Weighted clusters for the spin-1/2 ring-exchange model on the plaquette square lattice, J = (1, 0.6), K = 0.2

Spins 1/2 sit on the infinite plaquette square lattice. Its 2D cell has four sites (A1 to A4), and A2(0,−1) is A2 shifted by (0,−1) cells. Each cell's eight bonds form two symmetry classes:
class 1, J₁ = 1: A1–A2, A1–A4, A2–A3, A3–A4 (making squares)
class 2, J₂ = 0.6: A1–A2(0,−1), A1–A4(−1,0), A2–A3(−1,0), A3–A4(0,1) (making squares)
H = Σ J Sᵢ·Sⱼ + K Σ R counts each bond once, with K = 0.2 and ħ = 1. Each cell has a term R on the ring A1–A2–A3–A4. It is the cyclic permutation of the four spins plus its inverse. Bound the ground-state energy per site, e.

Bounds are rounded outwards (lower ones down, upper ones up). Unless stated otherwise, gaps and percentages come from the printed numbers.

Let c₁, c₂ be the means of ⟨S·S⟩ over each class and r that of ⟨R⟩ over the rings. Then e = c₁ + 0.6 c₂ + 0.05 r. One bond has S·S = −3/4, 1/4 at total spin 0, 1, with levels −0.75, 0.25 in class 1; −0.45, 0.15 in class 2. R lies between −2 and 2. Term by term, e ≥ −0.75 − 0.45 − (1/4) × 0.4 = −1.3000.

Any state bounds e from above. These repeat a unit along the given cell vectors, perhaps with commuting or disjoint gates on top, so that interval arithmetic can evaluate them on the infinite lattice.
optimized unit | repeated by | e ≤
four unentangled spins | (1,0) (0,1) | −0.4 + 10⁻⁶
one 16-site cluster | (2,0) (0,2) | −0.5072
one 16-site cluster joined by three 4-site gates | (2,0) (0,2) | −0.5240

For Anderson's cluster bound, spread one cell's total couplings, 4 for c₁, 2.4 for c₂ and 0.2 for r, over the matching terms in a cluster, to make an operator W. Averaged over its symmetry copies, ⟨W⟩ = 4e in the ground state, so e ≥ λ/4 for its lowest eigenvalue λ. The weights can be tuned, and other terms added with weights that cancel over equivalent places, since neither changes that average. These are five of 38 clusters tried with tuned weights, each the best trade-off of bound and simplicity in its size range, except II, picked as a weaker contrast:
I, A1 with its four neighbours and three further sites: A1, A2, A4, A3, A2(0,−1), A4(−1,0), A2(1,0), A4(0,1)
II, a class-1 bond with four of its six neighbours and two further sites: A1, A2, A3(−1,0), A4(−1,0), A3, A4, A1(1,0), A2(1,0)
III, A1 with its four neighbours and five further sites: A1, A2, A4, A3, A2(0,−1), A4(−1,0), A3(−1,0), A3(0,−1), A1(1,0), A1(0,1)
IV, A1 with its four neighbours and eight further sites: A1, A2(0,−1), A4(−1,0), A3(−1,−1), A2, A4, A3, A3(−1,0), A3(0,−1), A1(−1,0), A1(0,−1), A1(1,0), A1(0,1)
V, a class-2 square with its eight neighbours and four further sites: A1, A2(0,−1), A3(−1,−1), A4(−1,0), A2, A4, A1(−1,0), A1(0,−1), A3(−1,0), A3(0,−1), A2(−1,−1), A4(−1,−1), A3, A2(−1,0), A4(0,−1), A1(−1,−1)

The table has certified lower bounds on e, with the number of free weights in brackets. The gap is from a row's best bound to the best trial state's energy, relative to 0.5365, that state's depth below the infinite-temperature energy 0.0125.
cluster | sites | bonds by class | equal weights | tuned weights | added pair terms | added four-site terms | gap | seconds
I | 8 | 4+4 | −0.5741 | none free | −0.5659 (1) | none free | 7.8% | 0.2
II | 8 | 6+4 | −0.6616 | −0.6374 (2) | none free | −0.6374 (3) | 21% | 0.2
III | 10 | 6+6 | −0.6345 | −0.5709 (4) | −0.5656 (14) | −0.5656 (139) | 7.8% | 0.8
IV | 13 | 8+8 | −0.5929 | −0.5608 (6) | −0.5501 (26) | not run | 4.9% | 2
V | 16 | 16+8 | −0.5891 | −0.5586 (2) | −0.5526 (6) | not run | 5.3% | 17
On IV, tuned weights close 47% of the gap from −0.5929 and added pair terms 16%.

Number the sites of IV from 1 to 13. Each row's terms share its weight evenly.
for | terms | equal weight | mean in a ground state of that W | tuned weight
c₁ | 1–5, 1–6 | 1 | −0.279 | 2.03
c₁ | 2–9, 3–8 | 1 | −0.412 | 0.34
c₁ | 2–11, 3–10 | 1 | −0.476 | 0.33
c₁ | 5–7, 6–7 | 1 | −0.309 | 1.3
c₂ | 1–2, 1–3 | 0.6 | −0.226 | 1.02
c₂ | 2–4, 3–4 | 0.6 | −0.284 | 0.31
c₂ | 5–8, 6–9 | 0.6 | −0.290 | 0.55
c₂ | 5–13, 6–12 | 0.6 | −0.407 | 0.52
r | 1–5–7–6 | 0.2 | −0.855 | 0.2
Equal weights let c₁ be −0.476 on 2–11 but −0.279 on the equivalent 1–5. Tuning gives these two terms the weights 0.17 and 1.0, and both means become −0.343 in a mixture of the tuned W's lowest states. For total Sᶻ = 1/2, 3/2, 5/2, 7/2, 9/2, W's lowest levels are −2.2428, −2.2428, −2.2428, −1.8912, −1.4403, and no other sector goes below the least of them. With these rounded weights, interval Cholesky factorization proves W ≥ −2.2429, so e ≥ −0.5608.

That optimum still tells apart operators that the lattice makes equivalent. Added terms equalize the sets (a), (b) and (c) in turn, each the best of up to four tried, using nine of the 20 further free weights.
set | added terms | mean just before its turn | weight
(a) | S·S on 1–10, 1–11 | 0.183 | −0.27
(a) | S·S on 1–12, 1–13 | 0.192 | 0.21
(a) | S·S on 2–5, 3–6 | 0.193 | −0.32
(a) | S·S on 4–8, 4–9 | 0.230 | 0.14
(a) | S·S on 7–8, 7–9 | 0.227 | 0.24
(b) | S·S on 2–7, 3–7 | −0.266 | −0.26
(b) | S·S on 5–9, 6–8 | −0.231 | 0.02
(b) | S·S on 5–10, 6–11 | −0.195 | 0.2
(b) | S·S on 5–12, 6–13 | −0.236 | 0.04
(c) | S·S on 1–4 | 0.209 | −0.46
(c) | S·S on 2–3 | 0.228 | 0.24
(c) | S·S on 8–13, 9–12 | 0.236 | 0.22
The nine earlier weights are now 2.35, 0.07, 0.07, 1.51, 0.83, 0.06, 0.76, 0.75, 0.2. With this rounding, W ≥ −2.2110, so e ≥ −0.5528, a gain of 0.008. With unrounded weights, the three steps bring 56%, 23% and 21% of the gain. The table's −0.5501 comes from a separate certificate, with all 26 free weights tuned to seven decimals.

The best lower bound is the table's entry for IV with added pair terms, whose certificate isn't printed. So −0.5501 ≤ e ≤ −0.5240, which is 0.1240 to 0.1501 below the unentangled state's −0.4. Diagonalizing 20 sites with periods (2,−1) (1,2) gives an uncertified −0.5438.
uncertified mean | optimum of cluster IV | best trial state | difference × coefficient in e
c₁ | −0.3472 | −0.3468 | 0.0004
c₂ | −0.3335 | −0.3012 | 0.0194
r | −0.0546 | 0.0700 | 0.0062
The last column adds up to 0.0260, which differs from cluster IV's gap of 0.0261 owing to rounding.

Retuning cluster IV, without added terms, at other values of K gives these bounds, beside its uncertified means:
K | e ≥ | c₁ | c₂ | r
−0.4 | −0.7335 | −0.48 | −0.12 | 1.78
−0.2 | −0.6490 | −0.46 | −0.18 | 1.57
0 | −0.5823 | −0.42 | −0.26 | 1.01
0.4 | −0.5984 | −0.28 | −0.33 | −1.15
0.6 | −0.6675 | −0.26 | −0.28 | −1.60
1 | −0.8472 | −0.25 | −0.21 | −1.89
Used as a trial state at another K, the original ground state has energy e + (0.25 r)(K − 0.2), which can't be below that row's bound. Since e ≤ −0.5240, K = 0.6 gives r ≥ (−0.6675 + 0.5240)/0.1 ≥ −1.435 and K = 0 gives r ≤ (−0.5823 + 0.5240)/(−0.05) ≤ 1.166.